Rydberg blockade on a 29-site patch of the kagome lattice, at detuning Δ = 4

29 atoms sit on a triangular grid of spacing 1 (dots are empty):
   .   1   .   2   .   .
 3   4   5   6   7   8   9
  10   .  11   .  12   .
 .  13  14  15  16  17   .
   .  18   .  19   .  20
21  22  23  24  25  26  27
   .   .  28   .  29   .
A radius of 1.9 blockades 82 pairs. No such pair may be doubly excited. In units of half the Rabi frequency, H = −Σ σˣᵢ − Δk on the allowed configurations, where k counts excited atoms and Δ = 4. Bound the lowest energy E₀.

Bounds, including those on Hψ/ψ, ⟨k⟩ and the cliques' levels, are rounded outwards (lower ones down, upper ones up). Widths come from the printed bounds.

Keeping the blockade only inside the cliques {1,3}, {2,7,8}, {4,10,13}, {5,6,11}, {9}, {12,16,17}, {14,15,19}, {18,21,22}, {20,26,27}, {23,28}, {24,25,29} enlarges the space, which can only lower the energy. Each clique is then a superatom whose drive grows as √size, with lowest level −(4 + √(16 + 4×3))/2 > −4.646, −(4 + √(16 + 4×2))/2 > −4.45 and −(4 + √(16 + 4×1))/2 > −4.237, so E₀ ≥ −8×4.646 − 2×4.45 − 4.237 = −50.305.

Off-diagonal elements are ≤ 0, so E₀ ≥ min Hψ/ψ for any ψ > 0 (Barta). The N(k) configurations with k excitations leave at most F(k) atoms free to be excited. Take ψ = 1.73ᵏ. Then Hψ/ψ (last column) is lowest for an excited set that leaves the most free:
k | N | such a set | its free atoms | F | −k/1.73 − 4k − 1.73F ≥
0 | 1 | {} | {1…29} | 29 | −50.17
1 | 29 | {9} | {1…7,10,11,13…29} | 26 | −49.56
2 | 324 | {9,21} | {1…7,10,11,13…17,19,20,23…29} | 23 | −48.95
3 | 1810 | {1,2,9} | {10,11,13…29} | 19 | −46.61
4 | 5509 | {1,2,9,10} | {11,15…29} | 16 | −46
5 | 9417 | {1,2,9,10,11} | {17…29} | 13 | −45.39
6 | 9122 | {3,5,7,9,13,21} | {15,17,19,20,23…29} | 11 | −46.5
7 | 4993 | {3,5,7,9,13,15,21} | {17,20,23,25…29} | 8 | −45.89
8 | 1535 | {3,5,7,9,13,15,21,23} | {17,20,25,26,27,29} | 6 | −47.01
9 | 270 | {3,5,7,9,13,15,17,21,23} | {25,27,29} | 3 | −46.4
10 | 27 | {3,5,7,9,13,15,17,21,23,25} | {27} | 1 | −47.52
11 | 1 | {3,5,7,9,13,15,17,21,23,25,27} | {} | 0 | −50.36
So this ψ gives E₀ ≥ −50.36. From above, ψ = 9.2ᵏ weights the rows by N×84.64ᵏ, mostly k = 9 (2.8%), k = 10 (23.5%) and k = 11 (73.6%). The unrounded weights give ⟨k⟩ ≥ 10.7039, so E₀ ≤ −(4 + 2/9.2)⟨k⟩ ≤ −45.14.

Now let ψ be any function of k. Barta gives E₀ ≥ −47.53 if every ratio r(k) = ψ(k+1)/ψ(k) has F(k)r(k) ≤ 47.53 − 4k − k/r(k−1). Rounding each down:
  r(0) = 47.53/29 → 1.638
  r(1) = (47.53 − 4 − 1/1.638)/26 → 1.65
  r(2) = (47.53 − 8 − 2/1.65)/23 → 1.665
  r(3) = (47.53 − 12 − 3/1.665)/19 → 1.775
  r(4) = (47.53 − 16 − 4/1.775)/16 → 1.829
  r(5) = (47.53 − 20 − 5/1.829)/13 → 1.907
  r(6) = (47.53 − 24 − 6/1.907)/11 → 1.853
  r(7) = (47.53 − 28 − 7/1.853)/8 → 1.969
  r(8) = (47.53 − 32 − 8/1.969)/6 → 1.911
  r(9) = (47.53 − 36 − 9/1.911)/3 → 2.273
  r(10) = (47.53 − 40 − 10/2.273)/1 → 3.13
and finally 47.53 − 44 − 11/3.13 ≈ 0.016 ≥ 0. This is a tridiagonal eigenproblem with squared off-diagonals (k+1)F(k) = 29, 52, 69, 76, 80, 78, 77, 64, 54, 30, 11. Rayleigh's upper bound replaces F(k) by its mean (k+1)N(k+1)/N(k), giving 29, 2²×324/29 ≈ 44.7, 3²×1810/324 ≈ 50.3, 4²×5509/1810 ≈ 48.7, 5²×9417/5509 ≈ 42.7, 6²×9122/9417 ≈ 34.9, 7²×4993/9122 ≈ 26.8, 8²×1535/4993 ≈ 19.7, 9²×270/1535 ≈ 14.2, 10²×27/270 ≈ 10.0, 11²×1/27 ≈ 4.48.

Or each excited atom brings its own factor:
atoms | neighbours | factor | true occupation ≈
9, 21 | 9: {8,12} | 2.83 | 0.95
3, 27 | 3: {1,4,10} | 2.83 | 0.95
1, 29 | 1: {3,4,5,6} | 1.27 | 0.0002
2, 28 | 2: {5,6,7,8} | 1.27 | 0.0002
8, 22 | 8: {2,7,9,12,17} | 0.5 | <0.0001
10, 20 | 10: {3,4,5,13,14} | 1.27 | <0.0001
4, 26 | 4: {1,3,5,10,11,13} | 0.5 | <0.0001
7, 23 | 7: {2,6,8,11,12,16} | 2.83 | 0.95
13, 17 | 13: {4,10,11,14,18,22} | 2.83 | 0.95
5, 25 | 5: {1,2,4,6,10,11,14} | 2.83 | 0.95
6, 24 | 6: {1,2,5,7,11,12,15} | 0.5 | <0.0001
12, 18 | 12: {6,7,8,9,15,16,17} | 1.27 | <0.0001
11, 19 | 11: {4,5,6,7,13,14,15,16} | 1.27 | <0.0001
14, 16 | 14: {5,10,11,13,15,18,19,23} | 0.5 | <0.0001
15 | 15: {6,11,12,14,16,18,19,24} | 2.83 | 0.95
Of the 33,038 configurations, none is worse than the first of these three:
  {4,6,8,14,16,22,24,26} excited, none free: −32 − 8/0.5 ≥ −48.000
  {3,5,7,9,13,15,17,21,23,25,27} excited, none free: −44 − 11/2.83 ≥ −47.887
  {1,2,10,11,12,18,19,20,28,29} excited, none free: −40 − 10/1.27 ≥ −47.875
So E₀ ≥ −48.000, against −50.36 with one factor.

Barta's and Rayleigh's bounds, each optimized separately, with parameters counted after symmetry and widths relative to the 2.59948 that driving provably gains below −44:
  ψ(k), from the two tridiagonal eigenvalues (11 parameters): [−47.5246, −45.1509], 91%
  a factor per excited atom (15 parameters, 0.3 s): [−47.8825, −46.5994], 49%
  × a function of k (25 parameters, 0.4 s): [−46.8569, −46.5994], 9.9%
  × a factor per free atom (39 parameters, 4 s): [−46.6012, −46.5994], 0.069%
  × pair factors at distance 2 in the blockade graph (112 parameters, 66 s): [−46.59981, −46.59948], 0.013%
  eigenvector (all 33,038 configurations): [−46.59949, −46.59948]

Eigenvectors also give E₀ ≥ −44.0037 at Δ = 3.75 and −49.2111 at 4.25. By concavity in Δ, the ground state's ⟨k⟩ lies between 4(46.59948 − 44.0037) = 10.38312 and 4(49.2111 − 46.59948) = 10.44648. So a measurement finds the one maximum independent set with probability ≥ ⟨k⟩ − 10 ≥ 0.38312 (numerically 0.55).